Random springs in a harmonic Kekulé honeycomb lattice: the zero-point energy

Atoms of mass 1 on the infinite Kekulé honeycomb lattice (disjoint hexagons, joined by link bonds) have one displacement x each. A site has 2 hexagon bonds and 1 link bond. A bond costs ½K(x_i − x_j)², with K = 4 (hexagon) and 1 (link), and each site has a tether 8x². Independently, with probability 1/5, each link bond has its stiffness multiplied by 4.
Bound the quantum ground-state energy per atom, e, with ħ = 1.

Bounds and ranges, including those in percent, are rounded outwards (lower ends down, upper ends up). Gaps and other percentages come from the printed bounds.

Let ξ = 1 or 4 be the factor on a link bond's stiffness, so that ξ_k = ⟨ξᵏ⟩ = 1.6, 4, 13.6, 52. With D the force-constant matrix in mass-weighted coordinates, e = ½ tr √D per atom. This is 2.483060 to 2.483061 if every ξ = 1, and 2.624810 to 2.624811 if every ξ = 4. It is jointly concave in the ξ's and, as a trace norm, jointly convex in their square roots. By Jensen's inequality, the uniform crystal with ξ = 1.6 gives e ≤ 2.51270, and that with ξ = 1.44 = ⟨√ξ⟩² gives e ≥ 2.50485. Raising one ξ lowers D^(−1/2), and with it the slope of e in any other, so e is also concave in the probability. Two pure domains thus give e ≥ 4/5 × 2.483060 + 1/5 × 2.624810 ≥ 2.51141.

At most μ₀ = 1 mode per atom can have ω > 0. The moments μ_k = tr Dᵏ per atom are sums over closed walks on the springs. Staying on one has the weight K(1/m_i + 1/m_j), and stepping to another at the same atom ±K/m (a tether is a spring with one end fixed). Using one link bond j times brings a factor ξ_j:
μ₁ = 24 + ξ₁ = 25.6
μ₂ = 608 + 48ξ₁ + 2ξ₂ = 692.8
μ₃ = 16128 + 1824ξ₁ + 144ξ₂ + 4ξ₃ = 19676.8
μ₄ = 443904 + 64512ξ₁ + 7168ξ₂ + 64ξ₁² + 384ξ₃ + 8ξ₄ = 581597.44

Now 2e sums ω over the modes, and μ_k sums ω²ᵏ. By Hölder's inequality, e ≤ ½√(μ₀μ₁) ≤ 2.5299 and e ≥ ½√(μ₁³/μ₂) ≥ 2.4605. Polynomials that are nonnegative for ω ≥ 0 and have no odd power beyond ω, summed over the modes, do better:
(ω − 5)⁴(ω² + 20ω + 125) = ω⁶ − 125ω⁴ + 9375ω² − 50000ω + 78125 ≥ 0, so 100000e ≤ 78125μ₀ + 9375μ₁ − 125μ₂ + μ₃, or e ≤ 2.5121.
ω(ω − 5)²(ω − 6)²(151ω³ + 3322ω² + 26431ω + 79860) = 151ω⁸ − 19322ω⁶ + 970471ω⁴ − 28919700ω² + 71874000ω ≥ 0, so 143748000e ≥ 28919700μ₁ − 970471μ₂ + 19322μ₃ − 151μ₄, or e ≥ 2.5069.

Such polynomials with n double roots need the moments up to μ_2n, and the best roots are Gauss nodes. The moments are exact, from an expansion in the fluctuations of ξ with the listed number of terms.
n | μ_2n/μ_(2n−1) | terms | e ≥ | e ≤ | gap/upper bound | seconds from n − 1 to n
2 | 29.6 | 20 | 2.50983 | 2.51166 | 0.073% | 0.002
3 | 31.3 | 61 | 2.511352 | 2.511435 | 0.0033% | 0.002
4 | 32.4 | 163 | 2.511424 | 2.511427 | 0.00012% | 0.003
In all, 2.511424 ≤ e ≤ 2.511427.

The random mixture lies 0.0005% to 0.0007% above two pure domains. At other probabilities, with n = 14:
probability | μ₁ | μ₂ | e ≥ | e ≤ | excess over domains
0.1 | 25.3 | 675.4 | 2.497244 | 2.497245 | 0.0003% to 0.0005%
0.25 | 25.75 | 701.5 | 2.518516 | 2.518517 | 0.0006% to 0.0008%
0.5 | 26.5 | 745 | 2.553960 | 2.553961 | 0.0009% to 0.0011%
0.75 | 27.25 | 788.5 | 2.589391 | 2.589392 | 0.0006% to 0.0008%
0.9 | 27.7 | 814.6 | 2.610644 | 2.610645 | 0.0003% to 0.0004%